Two-electron density-matrix bounds for selenophene (C₄H₄Se), (8e, 8o)

The model geometry is planar C2v, with these bond lengths in Å: C1–C2 1.42; C1–C4, C2–C3 1.36; C3–Se, C4–Se 1.85; C1–H1, C2–H2 1.08; C3–H3, C4–H4 1.08. Angles: C4–C1–C2 115°, H1–C1–C2 123°, H4–C4–C1 127°. H is the Coulomb Hamiltonian of 8 electrons in the 8 natural orbitals of a ¹A₁ CASSCF/cc-pVDZ solution, with 27 inner orbitals (14 a₁, 1 a₂, 4 b₁, 8 b₂) kept full. This finite model is defined by its integrals in double precision, and its lower bounds say nothing about the continuum.

Orbitals (C2v labels; main atomic weights):
1 (a₁): σ(C–Se); Se 4p 57%, C3/C4 2p 30%
2 (b₂): σ(C–Se); Se 4p 44%, C3/C4 2p 40%
3 (b₁): π(C–C); C1/C2 2p 73%, C3/C4 2p 27%
4 (a₂): π(C2–C3, C1–C4); C3/C4 2p 71%, C1/C2 2p 28%
5 (b₁): π*(C–C, C–Se); C3/C4 2p 63%, C1/C2 2p 26%
6 (a₂): π*(C–C); C1/C2 2p 70%, C3/C4 2p 29%
7 (b₂): σ*(C–Se); Se 4p 53%, C3/C4 2p 30%
8 (a₁): σ*(C–Se); C3/C4 2p 31%, Se 4p 31%, C3/C4 2s 15%

The determinant Φ with occupations |22220000⟩ lies at −2553.5887 hartree. E is H's lowest singlet eigenvalue, in millihartree (mEh) from there, and −E will be called the correlation energy. How closely does each positivity condition bound E, and what does it forbid?

Energy bounds are rounded outwards (lower ones down, upper ones up). The gaps and percentages that follow come from the printed numbers, and are rounded down where marked ≥.

⟨H⟩ is linear in the one- and two-electron density matrices (the moments), so its minimum under conditions that every state obeys is a lower bound, here certified in interval arithmetic. The minimizing moments are called the optimum. With annihilators a, occupations n = a†a and their total N, ⟨B†B⟩ ≥ 0 for any linear combination B of monomials aa (D), a†a† (Q) or a†a (G). For aaa (T1) or a†aa (T2), the three-electron terms cancel in ⟨B†B + BB†⟩ ≥ 0. The moments are spin-invariant, and obey the sum rules ⟨X(N − 8)⟩ = ⟨XS_z⟩ = 0 for X = 1 or a†a. So the 8 electrons form 10 singlet and 18 triplet pairs, as do the 8 holes. The 316 distinct moments fill blocks of these sizes.
operators | A₁ | A₂ | B₁ | B₂
D, Q, spin 0 | 12 | 8 | 8 | 8
D, Q, spin 1 | 4 | 8 | 8 | 8
G, spin 0 | 16 | 16 | 16 | 16
G, spin 1 | 16 | 16 | 16 | 16
T1, spin 1/2 | 42 | 42 | 42 | 42
T1, spin 3/2 | 14 | 14 | 14 | 14
T2, spin 1/2 | 128 | 128 | 128 | 128
T2, spin 3/2 | 56 | 56 | 56 | 56

H couples Φ by V = 111 mEh to a function with occupations |22111100⟩ that lies Δ = 875 above it, so those two alone reach about Δ/2 − √(V² + Δ²/4) = −14. Full CI (468 ¹A₁ functions) gives a state Ψ with the leading weights |22220000⟩ 0.904, |22111100⟩ 0.026, |22202000⟩ 0.022, |11220011⟩ 0.0080, |22020200⟩ 0.0065, |21211001⟩ 0.0054 and occupations 1.976, 1.970, 1.950, 1.907, 0.092, 0.052, 0.028, 0.026. Ψ proves E ≤ −92.608 and is numerically exact, so a lower bound's gap to that is its own slack. Among cheaper upper bounds, CISD (45 functions) gives −86.8, CISDT (149 functions) gives −87.4 and CISDTQ (319 functions) gives −92.480.

In the ladder, Pauli caps each spin orbital at one electron. An eigenvalue is the least value of a condition's mean square over B with coefficients of norm 1, and the last column has those below −10⁻⁵ of the next two conditions, at each optimum.
conditions | E ≥ | gap | gap over −E | seconds | eigenvalues
D | −3166 | 3073.392 | 3319% | 0.04 | Q −3.0, G −12
D+Pauli | −2725 | 2632.392 | 2843% | 0.04 | Q −1.0, G −6.0
DQ | −1001 | 908.392 | 981% | 0.06 | G −3.0, T1 −0.50
DG | −106.11 | 13.502 | 15% | 0.08 | Q −0.036, T1 −0.032
DQG | −103.30 | 10.692 | 12% | 0.1 | T1 −0.0087, T2 −0.015
DQG+T1 | −95.46 | 2.852 | 3.1% | 0.3 | T2 −0.0053
DQG+T2 | −93.024 | 0.416 | 0.45% | 1.4 | –
DQG+T1+T2 | −93.024 | 0.416 | 0.45% | 1.6 | –

D alone lets orbital 1 [σ(C–Se)] hold 3.20 electrons, and Pauli closes 14% of the D gap.

The D+Pauli optimum violates Q, for example on orbital 4 [π(C2–C3, C1–C4)]. For B = a†₄↑a†₄↓, B†B = (1−n₄↑)(1−n₄↓) = 1 − n₄↑ − n₄↓ + n₄↑n₄↓ has the mean 0.028 in Ψ, but −0.939 in that optimum. In all, Q closes 65% of the D+Pauli gap. Imposing this inequality alone gives E ≥ −2676, or 2.8% of the gain from Q.

The DQ optimum violates G, for example on orbitals 3 [π(C–C)] and 7 [σ*(C–Se)]. For B = a†₃↑a₇↓, B†B = (1−n₃↑)n₇↓ = n₇↓ − n₃↑n₇↓ has the rounded mean 0.000 in Ψ, but −1.001 in that optimum. In all, G closes 99% of the DQ gap. Imposing this inequality alone gives E ≥ −996, or 0.6% of the gain from G. All of G on these 2 orbitals gives E ≥ −992, or 1.0% of that gain.

The DG optimum violates Q, for example on orbitals 1 [σ(C–Se)] and 8 [σ*(C–Se)]. Take B₁ = a†₈↑a†₈↓ and B₂ = a†₁↑a†₁↓.
rounded mean of | Ψ | DG
B₁†B₁ = (1−n₈↑)(1−n₈↓) = 1 − n₈↑ − n₈↓ + n₈↑n₈↓ | 0.979 | 0.980
B₂†B₂ = (1−n₁↑)(1−n₁↓) = 1 − n₁↑ − n₁↓ + n₁↑n₁↓ | 0.005 | 0.001
B₁†B₂ = a₈↓a₈↑a†₁↑a†₁↓ = a†₁↑a†₁↓a₈↓a₈↑ | −0.053 | −0.089
In the last column the cross term's size exceeds the Cauchy–Schwarz limit √(0.980×0.001) = 0.031. For B = B₁ + 8B₂, ⟨B†B⟩ = 0.980 + 64×0.001 − 16×0.089 = −0.380, against 0.451 in Ψ. In all, Q closes 21% of the DG gap. Imposing this 2×2 block alone gives E ≥ −106.01, or 3.6% of the gain from Q. All of Q on these 2 orbitals gives E ≥ −105.97, or 5.0% of that gain.

The DQG optimum violates T1, for example on orbitals 3 [π(C–C)], 4 [π(C2–C3, C1–C4)] and 6 [π*(C–C)]. Take B₁ = a₆↓a₄↑a₃↑ and B₂ = a₆↑a₄↑a₃↓ (braces are anticommutators).
rounded mean of | Ψ | DQG
{B₁†, B₁} = n₃↑n₄↑n₆↓ + (1−n₃↑)(1−n₄↑)(1−n₆↓) = 1 − n₃↑ − n₄↑ − n₆↓ + n₃↑n₄↑ + n₃↑n₆↓ + n₄↑n₆↓ | 0.003 | 0.000
{B₂†, B₂} = n₃↓n₄↑n₆↑ + (1−n₃↓)(1−n₄↑)(1−n₆↑) | 0.007 | −0.001
{B₁†, B₂} = [n₄↑ + (1−n₄↑)]a†₃↑a†₆↓a₆↑a₃↓ = a†₃↑a†₆↓a₆↑a₃↓ | 0.004 | 0.005
The last column's −0.001 for B₂ is already impossible, and the cross term makes it worse. For B = B₁ − B₂, ⟨B†B + BB†⟩ = 0.000 − 0.001 − 2×0.005 = −0.011, against 0.002 in Ψ. In all, T1 closes 73% of the DQG gap. Imposing this 2×2 block alone gives E ≥ −102.78, or 6.6% of the gain from T1. All of T1 on these 3 orbitals gives E ≥ −102.66, or 8.2% of that gain.

The DQG optimum violates T2, for example on orbitals 3 [π(C–C)], 5 [π*(C–C, C–Se)] and 6 [π*(C–C)]. Take B₁ = a†₆↓a₆↑a₅↑ and B₂ = a†₃↓a₅↑a₃↑.
rounded mean of | Ψ | DQG
{B₁†, B₁} = n₅↑n₆↑(1−n₆↓) + (1−n₅↑)(1−n₆↑)n₆↓ = n₆↓ + n₅↑n₆↑ − n₅↑n₆↓ − n₆↑n₆↓ | 0.003 | 0.000
{B₂†, B₂} = n₃↑(1−n₃↓)n₅↑ + (1−n₃↑)n₃↓(1−n₅↑) | 0.007 | −0.001
{B₁†, B₂} = −[n₅↑ + (1−n₅↑)]a†₃↓a†₆↑a₆↓a₃↑ = −a†₃↓a†₆↑a₆↓a₃↑ | −0.004 | −0.005
The last column's −0.001 for B₂ is already impossible, and the cross term makes it worse. For B = B₁ + B₂, ⟨B†B + BB†⟩ = 0.000 − 0.001 − 2×0.005 = −0.011, against 0.002 in Ψ. In all, T2 closes 96% of the DQG gap. Imposing this 2×2 block alone gives E ≥ −102.63, or 6.5% of the gain from T2. All of T2 on these 3 orbitals gives E ≥ −102.19, or 11% of that gain.

The DQG+T1 optimum violates T2, for example on orbitals 1, 2 [σ(C–Se)], 4 [π(C2–C3, C1–C4)], 5 [π*(C–C, C–Se)], 6 [π*(C–C)] and 7, 8 [σ*(C–Se)]. Take B₁ = a†₄↓a₅↑a₂↑, B₂ = a†₄↓a₆↑a₁↑, B₃ = a†₂↓a₇↑a₁↑ and B₄ = a†₂↓a₈↑a₂↑, with {B₁†, B₃} = {B₂†, B₄} = 0.
rounded mean of | Ψ | DQG+T1
{B₁†, B₁} = n₂↑(1−n₄↓)n₅↑ + (1−n₂↑)n₄↓(1−n₅↑) = n₄↓ − n₂↑n₄↓ + n₂↑n₅↑ − n₄↓n₅↑ | 0.04275 | 0.04086
{B₂†, B₂} = n₁↑(1−n₄↓)n₆↑ + (1−n₁↑)n₄↓(1−n₆↑) | 0.01776 | 0.01814
{B₃†, B₃} = n₁↑(1−n₂↓)n₇↑ + (1−n₁↑)n₂↓(1−n₇↑) | 0.00847 | 0.00968
{B₄†, B₄} = n₂↑(1−n₂↓)n₈↑ + (1−n₂↑)n₂↓(1−n₈↑) | 0.00553 | 0.00472
{B₁†, B₂} = [(1−n₄↓) + n₄↓]a†₂↑a†₅↑a₆↑a₁↑ = a†₂↑a†₅↑a₆↑a₁↑ | −0.00035 | 0.00099
{B₁†, B₄} = −[n₂↑ + (1−n₂↑)]a†₂↓a†₅↑a₈↑a₄↓ = −a†₂↓a†₅↑a₈↑a₄↓ | −0.00423 | −0.00561
{B₂†, B₃} = −[n₁↑ + (1−n₁↑)]a†₂↓a†₆↑a₇↑a₄↓ = −a†₂↓a†₆↑a₇↑a₄↓ | 0.00208 | 0.00319
{B₃†, B₄} = [(1−n₂↓) + n₂↓]a†₁↑a†₇↑a₈↑a₂↑ = a†₁↑a†₇↑a₈↑a₂↑ | 0.00606 | 0.00619
For B = B₁ + B₂ − 5B₃ + 7B₄, the last column gives ⟨B†B + BB†⟩ = 0.04086 + 0.01814 + 25×0.00968 + 49×0.00472 + 2×0.00099 − 14×0.00561 − 10×0.00319 − 70×0.00619 = −0.00948, against 0.03831 in Ψ. In all, T2 closes 85% of the DQG+T1 gap. Imposing this 4×4 block alone gains next to nothing. All of T2 on these 7 orbitals gives E ≥ −95.07, or 16% of the gain from T2.

The optima's moments, here and above, are uncertified. In this selection, n with no arrow counts both spins, and S is an orbital's spin.
rounded mean of | Ψ | DQG+T1+T2 | DQG+T1 | DQG | DQ
n₁ | 1.976 | 1.975 | 1.973 | 1.970 | 1.000
n₂ | 1.970 | 1.969 | 1.968 | 1.966 | 1.000
n₃ | 1.950 | 1.949 | 1.948 | 1.942 | 1.000
n₄ | 1.907 | 1.906 | 1.903 | 1.903 | 1.000
n₅ | 0.092 | 0.092 | 0.095 | 0.097 | 1.000
n₆ | 0.052 | 0.053 | 0.053 | 0.059 | 1.000
n₇ | 0.028 | 0.028 | 0.032 | 0.034 | 1.000
n₈ | 0.026 | 0.026 | 0.028 | 0.031 | 1.000
a†₅↑a†₅↓a₄↓a₄↑ | −0.146 | −0.146 | −0.144 | −0.140 | 0.000
a†₆↑a†₆↓a₃↓a₃↑ | −0.083 | −0.084 | −0.087 | −0.113 | 0.000
a†₇↑a†₇↓a₂↓a₂↑ | −0.069 | −0.069 | −0.077 | −0.099 | 0.000
S₅·S₆ | −0.016 | −0.016 | −0.015 | −0.010 | 0.000
S₃·S₄ | −0.016 | −0.016 | −0.015 | −0.010 | 0.000

So −93.024 ≤ E ≤ −92.608. CISD provably holds at least 86.8/103.30 ≥ 84.0% of the correlation energy by DQG, and 86.8/93.024 ≥ 93.3% by DQG+T1+T2.